The mixture A₂₀B₂₀ in a three-dimensional trap, with Gaussian forces

20 bosons A of mass 1 and 20 bosons B of mass 4 move in ℝ³, each with p²/2m + ½mx² (ħ = ω = 1). A pair at distance r has V = 0.2 exp(−r²/4) for AA, V = −0.2 exp(−r²/4) for AB and V = 0.4 exp(−r²/4) for BB. E is the ground-state energy.

Bounds, including those on the pairs' levels, are rounded outwards (lower ones down, upper ones up). The gap and percentages come from the printed numbers.

The total mass is 20 + 80 = 100. Post's identity makes H − 3/2 a sum of pair terms ½wp² + ½kr² + V, with k = mm′/100 and w = (m + m′)²/(100mm′). Bazley's projection certifies their levels.
pair | number | k | w | √(wk) | first order | level ≥
AA | 190 | 1/100 | 1/25 | 0.02000 | 0.0300 + 0.1089 | 0.0866
AB | 400 | 1/25 | 1/16 | 0.05000 | 0.0750 − 0.1330 | −0.0698
BB | 190 | 4/25 | 1/25 | 0.08000 | 0.1200 + 0.3352 | 0.4350
So E ≥ 1.5 + 190 × 0.0866 − 400 × 0.0698 + 190 × 0.4350 = 72.6840.

The internal kinetic energy of A₂₀ and B₂₀ can be reshared, since any normalized mix of pᵢ − P/N, pⱼ − P′/N′ and two species' relative momentum is conjugate to r, with P and P′ their total momenta. A share s from N bosons of total mass M gives like pairs w = 4s/M, and n unlike pairs √w = Σ√(s(N − 1)²/Mn) + √((M + M′)²/100MM′n). A gives 0.047 (was 1/5) to AA and 0.953 (was 4/5) to AB; B gives 0.813 (was 1/5) to AB and 0.187 (was 4/5) to BB (0.21 s to optimize).
pair | w, rounded down | √(wk) | first order | level ≥
AA | 0.047 × 1/5 ≥ 0.0094000 | 0.009695 | 0.0145 + 0.1444 | 0.0762
AB | [√(0.953 × 361/8000) + √(0.813 × 361/32000) + √(1/6400)]² ≥ 0.099630 | 0.06313 | 0.0947 − 0.1214 | −0.0386
BB | 0.187 × 1/20 ≥ 0.0093500 | 0.03868 | 0.0580 + 0.3663 | 0.4070
Now E ≥ 1.5 + 190 × 0.0762 − 400 × 0.0386 + 190 × 0.4070 = 77.8680.

From above take exp(−½Σar²), with a = −0.0048 for AA, 0.061 for AB and 0.091 for BB. A pair has ⟨r²⟩ = (3/2)R and ⟨exp(−r²/4)⟩ = (1 + R/4)^(−3/2), where R is its resistance in a network of conductances a. Modes within A have stiffness −20 × 0.0048 + 20 × 0.061 = 1.124 and within B have stiffness 20 × 0.061 + 20 × 0.091 = 3.04. Energies are rounded up.
pair | R | (3/4)a(1/m + 1/m′) | (3/4)kR | ⟨V⟩ | all such pairs
AA | 2/1.124 ≈ 1.779 | −0.0072 | 0.0134 | 0.1152 | 23.0660
AB | (19/20)/1.124 + (19/20)/3.04 + 1/24.40 ≈ 1.199 | 0.0572 | 0.0360 | −0.1349 | −16.6800
BB | 2/3.04 ≈ 0.6579 | 0.0342 | 0.0790 | 0.3184 | 82.0040
With the centre of mass, E ≤ 89.8900.

So 77.8680 ≤ E ≤ 89.8900. The gap 12.0220 is 8.8% of the trial state's Σ|⟨V⟩| = 136, and resharing closed 30% of Post's. Gaussians of the unrounded widths overshoot the reshared levels by totals of 10.7088 for AA, 0.8149 for AB and 0.2012 for BB, leaving 0.2971 for the trial state's extra kinetic energy and rounding. Repulsion wins, as E is above the free 60.

Changing only AB gives:
V for AB | A's share to AB | Post | reshared | upper
0.2 exp(−r²/4) | 0.72 | 175.444 | 175.528 | 180.571
−0.1 exp(−r²/4) | 0.934 | 102.644 | 105.691 | 115.815
−0.4 exp(−r²/4) | 0.972 | 9.204 | 18.661 | 33.094